Four spins coupled to one boson mode

X and Z are Pauli matrices, a string is a product of them, and a annihilates a boson. Enclose the lowest eigenvalue E₀ of
  (a) H = −2Z₁Z₃ − 3X₁ − 4X₂ − 4X₃ − 2X₄ + 2a†a + (a + a†)(2Z₁ + Z₂ + Z₃ + Z₄)
  (b) H = −2Z₁Z₃ − X₁ − 2X₂ − X₃ − 2X₄ + 2a†a + (a + a†)(2Z₁ + Z₂ + 2Z₃ + Z₄)
  (c) H = −Z₁Z₃ − X₁ − 4X₂ − 3X₃ − 2X₄ + a†a + (a + a†)(Z₁ + 2Z₂ + 2Z₃ + Z₄)

Bounds are rounded outwards (lower ones down, upper ones up). Percentages come from the rounded numbers as printed.

(a) A mode of frequency ω that couples to a spin operator Q has ωa†a + (a + a†)Q = ω(a + Q/ω)†(a + Q/ω) − Q²/ω. The first term is nonnegative, and is dropped. Here Q²/ω is
  (2Z₁ + Z₂ + Z₃ + Z₄)²/2 = 7/2 + 2Z₁Z₂ + 2Z₁Z₃ + 2Z₁Z₄ + Z₂Z₃ + Z₂Z₄ + Z₃Z₄, for a
so H ≥ −7/2 + K, with K = −4Z₁Z₃ − 3X₁ − 4X₂ − 4X₃ − 2X₄ − 2Z₁Z₂ − 2Z₁Z₄ − Z₂Z₃ − Z₂Z₄ − Z₃Z₄. On any set of mutually anticommuting strings P, Σ⟨P⟩² ≤ 1, because the operator Σ⟨P⟩P has the mean Σ⟨P⟩² and squares to that same number. These inequalities can be added with weights. The weighted sets
  2 × {X₁, Z₁Z₂}
  4 × {X₂, Z₁Z₂}
  5 × {Z₁Z₃, X₁}
  7 × {Z₁Z₃, X₃}
  3 × {X₂, Z₂Z₃}
  1 × {X₁, Z₁Z₄}
  5 × {X₄, Z₁Z₄}
  3 × {X₂, Z₂Z₄}
  3 × {X₃, Z₃Z₄}
add up to 12⟨Z₁Z₃⟩² + 8⟨X₁⟩² + 10⟨X₂⟩² + 10⟨X₃⟩² + 5⟨X₄⟩² + 6⟨Z₁Z₂⟩² + 6⟨Z₁Z₄⟩² + 3⟨Z₂Z₃⟩² + 3⟨Z₂Z₄⟩² + 3⟨Z₃Z₄⟩² ≤ 33. By Cauchy–Schwarz, with each squared coupling divided by its coefficient in that sum,
  ⟨K⟩² ≤ 33·(16/12 + 9/8 + 16/10 + 16/10 + 4/5 + 4/6 + 4/6 + 1/3 + 1/3 + 1/3) = 2321/8,
so E₀ ≥ −20.5331.

For an upper bound, give the spins (⟨Z⟩, ⟨X⟩) = (0.96, 0.28), (0.8, 0.6), (0.8, 0.6), (0.96, 0.28), so that ⟨Q⟩ is 4.48 for a. A coherent state with a = −⟨Q⟩/ω adds −⟨Q⟩²/ω, and ⟨H⟩ = −2·0.96·0.8 − 3·0.28 − 4·0.6 − 4·0.6 − 2·0.28 − 0.5·20.0704 = −17.7712.

Hence −20.5331 ≤ E₀ ≤ −17.7712, a gap of 16% of the trial energy's depth below the mean over all spin states with no bosons (at 0). Numerically (uncertified) E₀ ≈ −17.9600, so the lower bound has 93% of the slack.

(b) Here Q²/ω is
  (2Z₁ + Z₂ + 2Z₃ + Z₄)²/2 = 5 + 2Z₁Z₂ + 4Z₁Z₃ + 2Z₁Z₄ + 2Z₂Z₃ + Z₂Z₄ + 2Z₃Z₄, for a
so H ≥ −5 + K, with K = −6Z₁Z₃ − X₁ − 2X₂ − X₃ − 2X₄ − 2Z₁Z₂ − 2Z₁Z₄ − 2Z₂Z₃ − Z₂Z₄ − 2Z₃Z₄. The weighted sets
  4 × {X₂, Z₁Z₂}
  6 × {Z₁Z₃, X₁}
  6 × {Z₁Z₃, X₃}
  4 × {X₂, Z₂Z₃}
  4 × {X₄, Z₁Z₄}
  1 × {X₂, Z₂Z₄}
  1 × {X₄, Z₂Z₄}
  4 × {X₄, Z₃Z₄}
add up to 12⟨Z₁Z₃⟩² + 6⟨X₁⟩² + 9⟨X₂⟩² + 6⟨X₃⟩² + 9⟨X₄⟩² + 4⟨Z₁Z₂⟩² + 4⟨Z₁Z₄⟩² + 4⟨Z₂Z₃⟩² + 2⟨Z₂Z₄⟩² + 4⟨Z₃Z₄⟩² ≤ 30. By Cauchy–Schwarz,
  ⟨K⟩² ≤ 30·(36/12 + 1/6 + 4/9 + 1/6 + 4/9 + 4/4 + 4/4 + 4/4 + 1/2 + 4/4) = 785/3,
so E₀ ≥ −21.1762.

For an upper bound, give the spins (⟨Z⟩, ⟨X⟩) = (−1, 0), (−0.96, 0.28), (−1, 0), (−0.96, 0.28), so that ⟨Q⟩ is −5.92 for a. Then ⟨H⟩ = −2·(−1)·(−1) − 2·0.28 − 2·0.28 − 0.5·35.0464 = −20.6432.

Hence −21.1762 ≤ E₀ ≤ −20.6432, a gap of 2.6% of the trial energy's depth below the mean over all spin states with no bosons (at 0). Numerically E₀ ≈ −20.7439, so the lower bound has 81% of the slack.

(c) Here Q²/ω is
  (Z₁ + 2Z₂ + 2Z₃ + Z₄)²/1 = 10 + 4Z₁Z₂ + 4Z₁Z₃ + 2Z₁Z₄ + 8Z₂Z₃ + 4Z₂Z₄ + 4Z₃Z₄, for a
so H ≥ −10 + K, with K = −5Z₁Z₃ − X₁ − 4X₂ − 3X₃ − 2X₄ − 4Z₁Z₂ − 2Z₁Z₄ − 8Z₂Z₃ − 4Z₂Z₄ − 4Z₃Z₄. The weighted sets
  3 × {X₁, Z₁Z₂}
  1 × {X₂, Z₁Z₂}
  5 × {Z₁Z₃, X₃}
  8 × {X₂, Z₂Z₃}
  2 × {X₄, Z₁Z₄}
  1 × {X₂, Z₂Z₄}
  3 × {X₄, Z₂Z₄}
  3 × {X₃, Z₃Z₄}
  1 × {X₄, Z₃Z₄}
add up to 5⟨Z₁Z₃⟩² + 3⟨X₁⟩² + 10⟨X₂⟩² + 8⟨X₃⟩² + 6⟨X₄⟩² + 4⟨Z₁Z₂⟩² + 2⟨Z₁Z₄⟩² + 8⟨Z₂Z₃⟩² + 4⟨Z₂Z₄⟩² + 4⟨Z₃Z₄⟩² ≤ 27. By Cauchy–Schwarz,
  ⟨K⟩² ≤ 27·(25/5 + 1/3 + 16/10 + 9/8 + 4/6 + 16/4 + 4/2 + 64/8 + 16/4 + 16/4) = 33183/40,
so E₀ ≥ −38.8024.

For an upper bound, give the spins (⟨Z⟩, ⟨X⟩) = (1, 0), (0.96, 0.28), (1, 0), (0.96, 0.28), so that ⟨Q⟩ is 5.88 for a. Then ⟨H⟩ = −1 − 4·0.28 − 2·0.28 − 34.5744 = −37.2544.

Hence −38.8024 ≤ E₀ ≤ −37.2544, a gap of 4.2% of the trial energy's depth below the mean over all spin states with no bosons (at 0). Numerically E₀ ≈ −37.7226, so the lower bound has 70% of the slack.